Ground-state bootstrap of two coupled Kerr oscillators with one-photon driving

Bosonic modes a and b have, with no cut-off on the number of quanta,
  H = a†²a² − (a† + a) + b†²b² − b†b − 0.25a†b†ab.
Bound its lowest eigenvalue E₀ on both sides.

Bounds, including derived ones, are rounded outwards (lower ones down, upper ones up). Widths, growth factors and percentages come from the printed numbers.

H conserves b†b. Means are taken in a ground state, averaged over all phase rotations that fix H and complex conjugation, so they are real. The equations of motion are
  [a, H] = 2a†a² − 0.25b†ab − 1
  [b, H] = −0.25a†ab + 2b†b² − b
Stationarity, ⟨[O, H]⟩ = 0, gives
  O = a: 2⟨a†a²⟩ − 0.25⟨b†ab⟩ − 1 = 0
  O = a²: 4⟨a†a³⟩ − 0.5⟨b†a²b⟩ + 2⟨a²⟩ − 2⟨a⟩ = 0
No operator lowers the ground energy, so ⟨O†[H, O]⟩ ≥ 0:
  O = a: −2⟨a†²a²⟩ + 0.25⟨a†b†ab⟩ + ⟨a⟩ ≥ 0
  O = a†: 2⟨a†²a²⟩ − 0.25⟨a†b†ab⟩ + 4⟨a†a⟩ − 0.25⟨b†b⟩ − ⟨a⟩ ≥ 0
  O = b: 0.25⟨a†b†ab⟩ − 2⟨b†²b²⟩ + ⟨b†b⟩ ≥ 0
  O = b†: −0.25⟨a†b†ab⟩ + 2⟨b†²b²⟩ − 0.25⟨a†a⟩ + 3⟨b†b⟩ − 1 ≥ 0
  O = a†a: ⟨a⟩ ≥ 0
  O = a†b: 2.25⟨a†²b†a²b⟩ − 2.25⟨a†b†²ab²⟩ + 5.5⟨a†b†ab⟩ − 2.25⟨b†²b²⟩ − ⟨b†ab⟩ + ⟨b†b⟩ ≥ 0

A product of two consecutive integers is nonnegative, so it may be subtracted:
  H − 0.00448(a†a − 1)(a†a − 2) − 0.249(b†b − 1)(b†b − 2) − 0.00474(a†a + b†b − 1)(a†a + b†b − 2) − 0.00404(a†a + b†b − 2)(a†a + b†b − 3) = 0.98674a†²a² − 0.26756a†b†ab + 0.74222b†²b² + 0.0346a†a − 0.47636b†b − (a† + a) − 0.54068
This equals −2.65 + v†Gv, where the positive pivots of G's Gaussian elimination show that it is a sum of squares:
  v = (a², b†b, a†a, a, a†, 1), G = [0.40874, 0, 0, −0.4, 0, 0.156; 0, 0.74222, −0.13378, −0.061, 0.061, −0.60929; 0, −0.13378, 0.578, 0.567, −0.167, −0.787; −0.4, −0.061, 0.567, 0.9785, −0.156, −1.03; 0, 0.061, −0.167, −0.156, 0.0521, 0.197; 0.156, −0.60929, −0.787, −1.03, 0.197, 2.05722], pivots ≈ 0.41, 0.74, 0.55, 0.024, 0.0018, 0.014
So E₀ ≥ −2.65. With squares only, the optimum has ⟨(b†b − 1)(b†b − 2)⟩ = −0.11, which no whole number of quanta allows. Imposing the sign of such products, near the mean numbers that diagonalization gives for the Kerr modes and their total, closes 96% of its distance from the best upper bound found below.

By themselves, squares O†O with O above degree 2 add nothing, since their leading terms can't cancel. They count in the rows that impose both ⟨O†O⟩ ≥ 0 and ⟨O†[H, O]⟩ ≥ 0, which do not use the products. The table has the least and greatest ⟨H⟩ that the constraints allow, for all O up to a degree, from exactly checked semidefinite duals. The width between them is relative to 1.09, the best upper bound's gain over the best coherent state, whose energy is about −1.529.

constraints | free moments | lower | upper | width | seconds
squares only | 13 | −2.6346 | none | — | 0.03
squares and such products | 13 | −2.61984 | none | — | 0.05
both, degree 2 | 17 | −2.6346 | −1.442 | 1.1 | 0.07
both, degree 3 | 30 | −2.634 | −2.382 | 0.23 | 0.2
both, degree 4 | 46 | −2.61920921 | −2.61920920 | 9.2×10⁻⁹ | 0.7

A trial state with 30 oscillator states a mode gives E₀ ≤ −2.61920920. With constraints left out at degree 3, each bound's distance from the opposite end of the best interval, [−2.61920921, −2.61920920], grows by the factor in brackets:

restriction | lower | upper
O above degree 2 only annihilates | −2.6345 (×1.0) | −1.530 (×4.6)
O above degree 2 has at most one creation operator | −2.6342 (×1.0) | −1.577 (×4.4)
no O above degree 2 mixes modes | −2.6341 (×1.0) | −2.357 (×1.1)
⟨O†[H, O]⟩ ≥ 0 only to degree 2, stationarity kept | −2.634 (×1.0) | −1.579 (×4.4)
⟨O†O⟩ only to degree 2 | −2.6345 (×1.0) | −2.377 (×1.0)

With ⟨H⟩ at most the trial state's energy, the constraints bound other means, beside uncertified values.

mean of | certified at degree 3 | an optimum with squares only
a†a | [0.965, 0.994] | 0.98
b†b | [0.99, 1.25] | 1.12
a†²a² | [0.409, 0.439] | 0.42
a† + a | [1.787, 1.809] | 1.80
a†² + a² | [1.011, 1.038] | 1.02
a†b†ab | [0.96, 1.24] | 1.10

The best coherent state, rounded to a = 0.8 and b = 0.8, gives E₀ ≤ −1.523. On the Fock states |0, 1⟩, |1, 1⟩, |2, 1⟩, |3, 1⟩, |4, 1⟩,
  H = [−1, −1, 0, 0, 0; −1, −1.25, −√2, 0, 0; 0, −√2, 0.5, −√3, 0; 0, 0, −√3, 4.25, −2; 0, 0, 0, −2, 10],
and the vector (0.62, 1, 0.53, 0.14, 0.02) gives E₀ ≤ −2.61909. The ratio ⟨a†²a²⟩/⟨a†a⟩² is in [0.413, 0.472], so the number distribution is narrower than Poisson's. The variance of a + a† is in [0.66, 0.84], below the vacuum's 1.